A moment bootstrap for the Hubbard model with exchange on the honeycomb lattice at n = 1/3

Spin-½ electrons move on an infinite two-dimensional lattice with sites A and B in each cell. Each cell's bonds, with the far end's cell offset in brackets, are A–B, B–A(1,0), B–A(0,1). Each site has three bonds.

  H = Σ_bonds [−t T_ij + J S_i·S_j] + Σ_sites U d_i,

with T_ij = Σ_σ (c†_iσ c_jσ + h.c.), n_i = n_i↑ + n_i↓, d_i = n_i↑ n_i↓ and S_i the spin at i. Here t = 1, J = −1 and U = 4. There are n = 1/3 electrons per site, or 2/3 per cell, and e is the ground-state energy per site. Which families of operators raise the lower bound on e most?

Bounds on e are rounded outwards (lower ones down, upper ones up), and a tiny safety margin can shift even round values. Gaps and percentages come from the rounded bounds.

For any operators O_a, the matrix ⟨O_a† O_b⟩ is positive semidefinite. The expectation values (moments) of a ground state averaged over the symmetries of H obey this. So the least energy of all symmetric moments that do, and that have the given density, is a lower bound, which a sum of squares certifies. Sites are named by position, so B10 is site B of cell (1,0). The equation of motion
  [c↑(A11), H] = −[c↑(B01) + c↑(B10) + c↑(B11)] + 4 n↓(A11) c↑(A11) − 0.5([S(B01) + S(B10) + S(B11)]·σ c(A11))↑
suggests which O to try, with σ the Pauli matrices.

Positive density matrices on single bonds, kept throughout, give e ≥ −1.0001. At that optimum the amplitudes g = ⟨c†_i↑ c_j↑⟩ around a site have Σg² = 3 × 0.1667² ≈ 0.083, within Pauli's limit ⟨n↑⟩(1 − ⟨n↑⟩) = 0.167 × 0.833 ≈ 0.139. Operators are taken from windows: those of radius 0 to 4, counted in bonds, around the site A00 hold 1, 4, 10, 19 and 31 sites. Taking as O every c_i and c†_i in the largest window gives −0.8558. That optimum has Σg² = 3 × 0.139² ≈ 0.058. The site is empty, spin up, spin down or doubly occupied with probabilities 0.667, 0.1665, 0.1665 and 0, for which Cauchy–Schwarz allows 0.1665(√0.667 + √0)² ≈ 0.111. Adding b_iσ = (2n_i,−σ − 1)c_iσ gives −0.8255. With windows of radius 0, 1, 2, 3 and 4 this bound is −1.0001, −1.0001, −0.8605, −0.8416 and −0.8255.

Upper bounds come from trial states. Uncorrelated sites, filled at random so as to minimize just the on-site terms, have energy 0. A Hartree–Fock state (local spins up to 0.17, a net spin of 0.17 per site) gives e ≤ −0.6775. Separate strips holding 11/12 of the bonds, in matrix-product states of bond dimension 120, give e ≤ −0.6712. A gap is the distance from a lower bound to −0.6775, relative to the energy 0.6775 gained over the uncorrelated sites.

Each round now tries every remaining family and keeps the best. One-site operators fill the window of radius 3, and the others that of radius 2, which has 9 bonds. Here a pair i, j is a bond; l is two bonds from i; ñ_i = n_i − 1. Adjoints and all spin components are included. The 4-site ρ is the density matrix of the sites A00 B00 A01 A10. A ground state also has ⟨[H, O]⟩ = 0, which is tried for number-conserving O of low degree whose equation needs no new moments. Each entry is the rise of the rounded lower bound, in percent of the distance 0.1480 from −0.8255 to the upper bound, and 0 stands for anything under 0.05.
family | new moments at first | round 1 | round 2 | round 3 | round 4 | round 5 | round 6
{n_i, n_i², S_i, c†_i c_j} | 95 | 3.9 | 0.2 | 0.7 | 0.4 | 0.1 | 0
{c_i c_i, c_i c_j} | 32 | 0 | 0.3 | 0 | 0 | 0 | 0
ñ_i c_j | 75 | 10.7 | 8.6 | 3.1 | kept | kept | kept
S_i c_j | 90 | 22.8 | kept | kept | kept | kept | kept
c†_i c_j c_j | 75 | 0 | 1.2 | 1.9 | 0.9 | 0.7 | kept
S_i S_j | 17 | 0 | 0 | 0 | 0 | 0 | 0
ñ_i c_l | 150 | 1.7 | 1.1 | 2.0 | 1.4 | kept | kept
S_i c_l | 186 | 5.3 | 12.2 | kept | kept | kept | kept
S_i S_l | 43 | 0 | 0 | 0 | 0 | 0 | 0
4-site ρ | 195 | 4.0 | 8.7 | 3.1 | 1.1 | 0.2 | 0.1
⟨[H, O]⟩ = 0 | 0 | no equations | 0 | 0 | 0 | 0 | 0.1
Once S_i c_j is in, the gain from S_i c_l grows from 5.3% to 12.2%. Once S_i c_j is in, the gain from 4-site ρ grows from 4.0% to 8.7%.

In the ladder each row adds to those above it. The last columns are some uncertified means at one optimum. Sums and limits use their unrounded values.
added | moments | largest matrix | seconds for this solve alone | lower bound | gap | d_i | T_ij | S_i·S_j | Σg² | its Cauchy–Schwarz limit
bonds only | 10 | 4 | <0.1 | −1.0001 | 48% | 0.000 | 0.667 | 0.000 | 0.083 | 0.111
c_i | 27 | 31 | <0.1 | −0.8558 | 26% | 0.000 | 0.557 | 0.014 | 0.058 | 0.111
b_i | 65 | 62 | 0.1 | −0.8255 | 22% | 0.0001 | 0.535 | 0.016 | 0.054 | 0.114
S_i c_j | 155 | 80 | 0.2 | −0.7917 | 17% | 0.002 | 0.520 | 0.011 | 0.051 | 0.121
S_i c_l | 406 | 110 | 0.7 | −0.7736 | 14% | 0.003 | 0.518 | 0.005 | 0.050 | 0.124
ñ_i c_j | 542 | 128 | 1 | −0.7690 | 14% | 0.003 | 0.522 | −0.001 | 0.051 | 0.125
ñ_i c_l | 816 | 158 | 2 | −0.7670 | 13% | 0.003 | 0.522 | −0.002 | 0.051 | 0.125
c†_i c_j c_j | 1009 | 176 | 4 | −0.7659 | 13% | 0.003 | 0.522 | −0.002 | 0.051 | 0.126
4-site ρ | 1161 | 176 | 6 | −0.7657 | 13% | 0.003 | 0.522 | −0.003 | 0.051 | 0.126
all the others at once | 1397 | 176 | 8 | −0.7654 | 13% | 0.004 | 0.524 | −0.003 | 0.051 | 0.126

From the bound −0.7657 after round 6, leaving out c_i costs 0.0133; S_i c_j costs 0.0099; S_i c_l costs 0.0077; b_i costs 0.0039; c†_i c_j c_j costs 0.0010; ñ_i c_j costs 0.0009; ñ_i c_l costs 0.0007; 4-site ρ costs 0.0002.

The gap 0.0879 of the best bound splits among the terms of H by the difference of their uncertified means:
term | coefficient per site | mean in the bound | in the best trial state | part of the gap
d_i | 4 | 0.0039 | 0.0000 | −0.0156
T_ij | −1.5 | 0.5240 | 0.4358 | 0.1323
S_i·S_j | −1.5 | −0.0033 | 0.0159 | −0.0288

Result: −0.7654 ≤ e ≤ −0.6775, a gap of 13%.